Squares of differential operators for a quartic dispersion

(a) On the line, with p = −i d/dx, let H = p⁴ + (1/2)p² + (1/2)x². Enclose E₀, the infimum of ⟨H⟩.
(b) As in (a), with H = p⁴ + (1/2)p² + x².
(c) As in (a), with H = p⁴ + (1/2)p² + 4x².

Bounds are rounded outwards (lower ones down, upper ones up). Gaps and percentages come from the rounded numbers as printed.

(a) H is real, so take ψ real. Products are reduced by parts: ∫fψψ′ = −½∫f′ψ², ∫fψ′ψ″ = −½∫f′ψ′² and ∫fψψ″ = ∫(½f″ψ² − fψ′²).

The squares
  ‖ψ″ + (2/5)ψ‖² = ⟨p⁴ − (4/5)p² + 4/25⟩
  (13/10)‖ψ′ + (8/13)xψ‖² = ⟨(13/10)p² + (32/65)x² − 4/5⟩
  (1/130)‖xψ‖² = ⟨(1/130)x²⟩
add up to ⟨H − 16/25⟩, so E₀ ≥ 16/25 = 0.64.

The state e^(−x²/4) has ⟨p⁴⟩ = 3/16, ⟨p²⟩ = 1/4 and ⟨x²⟩ = 1, so E₀ ≤ 3/16 + 1/8 + 1/2 = 13/16 < 0.813.

So 0.640 ≤ E₀ ≤ 0.813, a gap of 22% of the height above the least value of H's Weyl symbol (0.804). Numerically (uncertified) E₀ ≈ 0.8038. On the same scale the lower bound misses it by 20%, and the upper by 1.1%.

(b) The squares
  ‖ψ″ + (1/2)ψ‖² = ⟨p⁴ − p² + 1/4⟩
  (3/2)‖ψ′ + (4/5)xψ‖² = ⟨(3/2)p² + (24/25)x² − 6/5⟩
  (1/25)‖xψ‖² = ⟨(1/25)x²⟩
add up to ⟨H − 19/20⟩, so E₀ ≥ 19/20 = 0.95.

The state e^(−x²/3) has ⟨p⁴⟩ = 1/3, ⟨p²⟩ = 1/3 and ⟨x²⟩ = 3/4, so E₀ ≤ 1/3 + 1/6 + 3/4 = 5/4 = 1.25.

So 0.95 ≤ E₀ ≤ 1.25, a gap of 24% of the height above the least value of H's Weyl symbol (1.23). Numerically (uncertified) E₀ ≈ 1.233. On the same scale the lower bound misses it by 23%, and the upper by 1.4%.

(c) The squares
  ‖ψ″ + (2/3)ψ‖² = ⟨p⁴ − (4/3)p² + 4/9⟩
  (11/6)‖ψ′ + (16/11)xψ‖² = ⟨(11/6)p² + (128/33)x² − 8/3⟩
  (4/33)‖xψ‖² = ⟨(4/33)x²⟩
add up to ⟨H − 20/9⟩, so E₀ ≥ 20/9 > 2.22.

The state e^(−x²/2) has ⟨p⁴⟩ = 3/4, ⟨p²⟩ = 1/2 and ⟨x²⟩ = 1/2, so E₀ ≤ 3/4 + 1/4 + 2 = 3.

So 2.22 ≤ E₀ ≤ 3.00, a gap of 26% of the height above the least value of H's Weyl symbol (2.95). Numerically (uncertified) E₀ ≈ 2.951. On the same scale the lower bound misses it by 25%, and the upper by 1.7%.